Quantum bond vibrations in an acyclic C₁₄H₁₆ skeleton

In a Su–Schrieffer–Heeger model without Coulomb terms, 14 π electrons in all, each of spin ½, move on 14 carbon atoms, bonded along 1–2–3–4–5–6–7–8–9–10–11–12–13, 5–14. The one-electron matrix h has −t on each of the 13 bonds, and each t is the coordinate of its own untruncated oscillator, with the potential (t − 1)²/κ and the quantum ω. In units of an unstrained bond's hopping, κ = 0.5 and ω = 0.1. Enclose the ground energy E, counted from the free oscillators' zero-point energy.

Bounds are rounded outwards (lower ones down, upper ones up), and both terms of a bond's energy are rounded so as to lower it. The tables' gaps come from the printed numbers.

At t = 1, det(x + h) = x¹⁴ − 13x¹² + 65x¹⁰ − 157x⁸ + 188x⁶ − 102x⁴ + 20x² − 1. The occupied Hückel levels are −2.044, −1.839, −1.568, −1.347, −0.916, −0.502, −0.274, which before rounding give −16.981. A Lewis structure that doubles 1–2, 3–4, 5–14, 6–7, 8–9, 10–11, 12–13, at t = 1.5, gives E ≤ −7·2.5 = −17.5.

At any geometry the electrons' energy is at least −tr|X|, with X = h − μ, and tr|X| ≤ tr(A + XA⁻¹X)/2 for every matrix A > 0. That is quadratic in the t's, so H lies above a set of softened harmonic oscillators. For μ = 0 and a diagonal A, each atom adds −A/2. A bond gains −ct², with c the mean of 1/A on its two atoms, and its ground energy is −c/(1 − κc) + (ω/2)(√(1 − κc) − 1).
A = 1.9, as in McClelland's bound, gives E ≥ −14·0.95 − 13(0.7143 + 0.0071) = −22.6782. Better, take A = 1.4 on the three atoms with one bond, 1.9 on the ten atoms with two bonds and 2.3 on the one atom with three bonds:
two bonds of type 1–2: c = 165/266, 1 − κc = 367/532, energy −0.8992 − 0.0085
one bond of type 1–3: c = 185/322, 1 − κc = 459/644, energy −0.8062 − 0.0078
eight bonds of type 2–2: c = 10/19, 1 − κc = 14/19, energy −0.7143 − 0.0071
two bonds of type 2–3: c = 210/437, 1 − κc = 332/437, energy −0.6326 − 0.0065
So E ≥ −(3·1.4 + 10·1.9 + 1·2.3)/2 − 2·0.9077 − 1·0.814 − 8·0.7214 − 2·0.6391 = −22.4288.

From above, relaxing the bonds to t = 1 + κp, with p the bond order, moves the levels to −2.65, −2.42, −2.09, −1.80, −1.27, −0.79, −0.48, at an elastic cost of 3.050. From the unrounded levels, that determinant gives E ≤ −19.973, and mixing in states with one phonon and one electron–hole pair gives E ≤ −20.001 (20 ms). The unrounded levels' HOMO–LUMO gap goes from 0.547 to 0.967. The tables give upper minus lower bound relative to the upper bound's gain over Hückel, here 3.020. The choice A = |X|, with μ at the Fermi level, makes the inequality exact at one geometry. At the relaxed one its diagonal is 1.33, 1.82, 1.70, 1.66, 2.10, 1.63, 1.73, 1.69, 1.69, 1.72, 1.66, 1.82, 1.30, 1.18. The first two rows are worked above, and each later bound is a separate certificate with a full matrix A.
A | E ≥ | gap
a number | −22.6782 | 89%
by number of bonds | −22.4288 | 80%
|X| with every t ≈ 1.33 | −20.399 | 13%
|X| at the relaxed geometry | −20.125 | 4.1%
optimized (20 ms) | −20.124 | 4.1%

At the relaxed geometry the comparison potential touches the true one and is convex, so for classical nuclei that geometry is the global minimum (to 10⁻⁶ in energy). The optimized A leaves frequencies of 0.65, 0.66, 0.68, 0.71, 0.72, 0.75, 0.77, 0.80, 0.83, 0.85, 0.86, 0.87, 0.88 times ω. Against the determinant it loses 0.151, 1.2% of that in the potential's minimum and 98.8% in zero-point energy, while the phonon admixture gains 0.028. Uncertified:
bonds | Hückel p | relaxed t | mean t in the lower bound
1–2 | 0.88 | 1.46 | 1.45
2–3 | 0.48 | 1.20 | 1.21
3–4 | 0.80 | 1.43 | 1.42
4–5 | 0.43 | 1.19 | 1.19
5–6 | 0.45 | 1.20 | 1.20
5–14 | 0.77 | 1.42 | 1.41
6–7 | 0.76 | 1.41 | 1.40
7–8 | 0.54 | 1.23 | 1.24
8–9 | 0.73 | 1.40 | 1.39
9–10 | 0.54 | 1.24 | 1.24
10–11 | 0.75 | 1.40 | 1.40
11–12 | 0.50 | 1.21 | 1.22
12–13 | 0.86 | 1.45 | 1.44

one change | range of relaxed t | E ≥, relaxed A | E ≥, optimized A | E ≤ | gap
ω = 0.03 | as above | −20.019 | −20.019 | −19.982 | 1.2%
ω = 0.3 | as above | −20.429 | −20.413 | −20.052 | 12%
ω = 0.5 | as above | −20.733 | −20.691 | −20.095 | 19%
ω = 1 | as above | −21.492 | −21.347 | −20.181 | 36%
κ = 0.1 | 1.04 to 1.09 | −17.608 | −17.608 | −17.577 | 5.2%
κ = 0.2 | 1.08 to 1.18 | −18.235 | −18.235 | −18.178 | 4.8%
κ = 0.3 | 1.12 to 1.27 | −18.864 | −18.863 | −18.782 | 4.5%
κ = 1.2 | 1.37 to 2.13 | −24.611 | −24.609 | −24.393 | 2.9%
κ = 1.5 | 1.43 to 2.43 | −26.570 | −26.568 | −26.327 | 2.6%